Rydberg blockade on a 10-site patch of the maple-leaf lattice, at detuning Δ = 0

10 atoms sit on a triangular grid of spacing 1 (dots are empty):
   1   .   .
 2   3   4
   .   5   6
 7   8   9
  10   .   .
A radius of 1.9 blockades 24 pairs: 1–2, 1–3, 1–4, 2–3, 2–5, 2–7, 3–4, 3–5, 3–6, 3–8, 4–5, 4–6, 4–9, 5–6, 5–7, 5–8, 5–9, 6–8, 6–9, 7–8, 7–10, 8–9, 8–10, 9–10. No such pair may be doubly excited. In units of half the Rabi frequency, H = −Σ σˣᵢ − Δk on the allowed configurations, where k counts excited atoms and Δ = 0. Bound the lowest energy E₀.

Bounds, including those on Hψ/ψ, ⟨k⟩ and the cliques' levels, are rounded outwards (lower ones down, upper ones up). Widths come from the printed bounds.

Keeping the blockade only inside the cliques {1,2,3}, {4,5,6,9}, {7,8,10} enlarges the space, which can only lower the energy. Each clique is then a superatom whose drive grows as √size, with lowest level −√4 = −2 and −√3 > −1.733, so E₀ ≥ −2 − 2×1.733 = −5.466.

Off-diagonal elements are ≤ 0, so E₀ ≥ min Hψ/ψ for any ψ > 0 (Barta). The N(k) configurations with k excitations leave at most F(k) atoms free to be excited. Take ψ = 0.55ᵏ. Then Hψ/ψ (last column) is lowest for an excited set that leaves the most free:
k | N | such a set | its free atoms | F | −k/0.55 − 0.55F ≥
0 | 1 | {} | {1…10} | 10 | −5.5
1 | 10 | {1} | {5…10} | 6 | −5.12
2 | 21 | {1,6} | {7,10} | 2 | −4.74
3 | 8 | {1,5,10} | {} | 0 | −5.46
So this ψ gives E₀ ≥ −5.50. From above, ψ = 0.5ᵏ weights the rows by N×0.25ᵏ ≈ 1, 2.50, 1.31, 0.125. The unrounded weights give ⟨k⟩ ≥ 1.113, so E₀ ≤ −(2/0.5)⟨k⟩ ≤ −4.45.

Now let ψ be any function of k. Barta gives E₀ ≥ −5.07 if every ratio r(k) = ψ(k+1)/ψ(k) has F(k)r(k) ≤ 5.07 − k/r(k−1). Rounding each down:
  r(0) = 5.07/10 → 0.507
  r(1) = (5.07 − 1/0.507)/6 → 0.516
  r(2) = (5.07 − 2/0.516)/2 → 0.597
and finally 5.07 − 3/0.597 ≈ 0.045 ≥ 0. This is a tridiagonal eigenproblem with squared off-diagonals (k+1)F(k) = 10, 12, 6. Rayleigh's upper bound replaces F(k) by its mean (k+1)N(k+1)/N(k), giving 10, 2²×21/10 ≈ 8.40, 3²×8/21 ≈ 3.43.

Or each excited atom brings its own factor:
atoms | neighbours | factor | true occupation ≈
1, 10 | 1: {2,3,4} | 0.6 | 0.21
2, 7 | 2: {1,3,5,7} | 0.6 | 0.14
4, 9 | 4: {1,3,5,6,9} | 0.53 | 0.10
6 | 6: {3,4,5,8,9} | 0.47 | 0.14
3, 8 | 3: {1,2,4,5,6,8} | 0.53 | 0.06
5 | 5: {2,3,4,6,7,8,9} | 0.47 | 0.05
Of the 40 configurations, none is worse than the first of these three:
  {1,6,7} excited, none free: −2/0.6 − 1/0.47 ≥ −5.461
  {1,6,10} excited, none free: −2/0.6 − 1/0.47 ≥ −5.461
  {1,5,10} excited, none free: −2/0.6 − 1/0.47 ≥ −5.461
So E₀ ≥ −5.461, against −5.50 with one factor.

Barta's and Rayleigh's bounds, each optimized separately, with parameters counted after symmetry and widths relative to the 4.5653 that driving provably gains:
  ψ(k), from the two tridiagonal eigenvalues (3 parameters): [−5.0658, −4.4860], 13%
  a factor per excited atom (6 parameters): [−5.4547, −4.5369], 20%
  × a function of k (8 parameters): [−4.8187, −4.5516], 5.9%
  × a factor per free atom (14 parameters): [−4.5919, −4.5646], 0.60%
  × pair factors at distance 2 in the blockade graph (19 parameters): [−4.5693, −4.5652], 0.090%
  eigenvector (all 40 configurations): [−4.5654, −4.5653]

Eigenvectors also give E₀ ≥ −4.2775 at Δ = −0.25 and −4.8815 at 0.25. By concavity in Δ, the ground state's ⟨k⟩ lies between 4(4.5653 − 4.2775) = 1.1512 and 4(4.8815 − 4.5653) = 1.2648.